Ranking 4 shapes of H₈⁷⁺

Shape I: Sites 1–8 are fixed in the xy plane at (0,2), (2,0), (2,2), (3,1), (5,1), (6,0), (6,2) and (8,2), with x in units of 0.35 and y in units of 0.35√3.
Shape II: Sites 1–8 are fixed in the xy plane at (0,1), (2,1), (4,1), (5,0), (5,2), (6,1), (8,1) and (10,1), with x in units of 0.35 and y in units of 0.35√3.
Shape III: Sites 1–8 are fixed in the xy plane at (0,0), (2,0), (3,1), (4,0), (4,2), (5,1), (6,2) and (8,2), with x in units of 0.35 and y in units of 0.35√3.
Shape IV: Sites 1–8 are fixed in the xy plane at (0,2), (2,2), (3,1), (3,3), (4,0), (4,4), (5,1) and (5,3), with x in units of 0.35 and y in units of 0.35√3.
Each site holds a proton. An electron in ℝ³ has H = −½Δ − Σ Zᵢ/rᵢ in atomic units, Zᵢ being the 8 charges and rᵢ its distances to them. How do I, II, III and IV rank by the ground energy E, and by E + U with the nuclear repulsion U?

Bounds are rounded outwards (lower ones down, upper ones up). Differences and the percentage come from the printed bounds.

First, each one's point group, its repulsion, and the upper bound from an atomic orbital exp(−Zᵢrᵢ) on the best site:
I (C₂v): U = 7/0.7 + 8/√1.47 + 4/1.4 + 4/√3.43 + 2/2.1 + 2/√5.88 + 1/2.8 is in [23.7495, 23.7496]. Site 4 feels the potential 3/0.7 + 3/1.21 + 1/1.85 ≈ 7.31, and gives E ≤ −5.48.
II (D₂h): U = 9/0.7 + 5/√1.47 + 4/1.4 + 4/√3.43 + 3/2.1 + 2/2.8 + 1/3.5 is in [24.4265, 24.4266]. Site 3 feels the potential 4/0.7 + 2/1.4 + 1/2.1 ≈ 7.62, and gives E ≤ −5.49.
III (C₂h): U = 11/0.7 + 5/√1.47 + 4/1.4 + 5/√3.43 + 2/√5.88 + 1/√9.31 is in [26.5476, 26.5477]. Site 3 feels the potential 4/0.7 + 2/1.21 + 1/1.85 ≈ 7.91, and gives E ≤ −5.64.
IV (C₂v): U = 9/0.7 + 6/√1.47 + 4/1.4 + 8/√3.43 + 1/√5.88 is in [25.3949, 25.3950]. Site 2 feels the potential 3/0.7 + 2/1.21 + 2/1.4 ≈ 7.37, and gives E ≤ −5.53.

By Lieb's monotonicity theorem, E can't fall if none of the 28 distances shrinks. No matching of equal nuclei does that for any two of I, II, III and IV.

Write E = −k²/2. Relative to −½Δ + k²/2, each k/rᵢ has the eigenvalue 1/n on the nth shell of Sturmians (hydrogen orbitals with exponent k) about its site. Raising these to 1/(N+1) past shell N can only strengthen the attraction, and dropping them only weaken it, so finite matrices enclose E (Birman–Schwinger). The table has these enclosures, and how many of the 6 pairs they order.
N | I | II | III | IV | by E | by E+U | time
2 | [−7.86, −4.96] | [−8.22, −5.22] | [−8.52, −5.67] | [−8.04, −5.23] | 0 | 0 | 50 ms
4 | [−7.15, −6.78] | [−7.41, −6.84] | [−7.82, −7.37] | [−7.39, −7.10] | 1 | 6 | 60 ms
6 | [−7.103, −7.048] | [−7.334, −7.247] | [−7.763, −7.697] | [−7.344, −7.297] | 5 | 6 | 0.1 s
8 | [−7.095, −7.077] | [−7.324, −7.299] | [−7.754, −7.734] | [−7.337, −7.321] | 5 | 6 | 0.4 s
12 | [−7.0908, −7.0859] | [−7.3186, −7.3127] | [−7.7500, −7.7450] | [−7.3332, −7.3289] | 6 | 6 | 3.7 s

With the best bounds above, the differences in E are IV − III in [0.4118, 0.4211], II − IV in [0.010, 0.021] and I − II in [0.221, 0.233]. So III < IV < II < I. The widest enclosure is 0.90% of the least difference between III and I, 0.6542. The differences in E + U are II − I in [0.444, 0.456], IV − II in [0.947, 0.959] and III − IV in [0.7315, 0.7410]. So I < II < IV < III.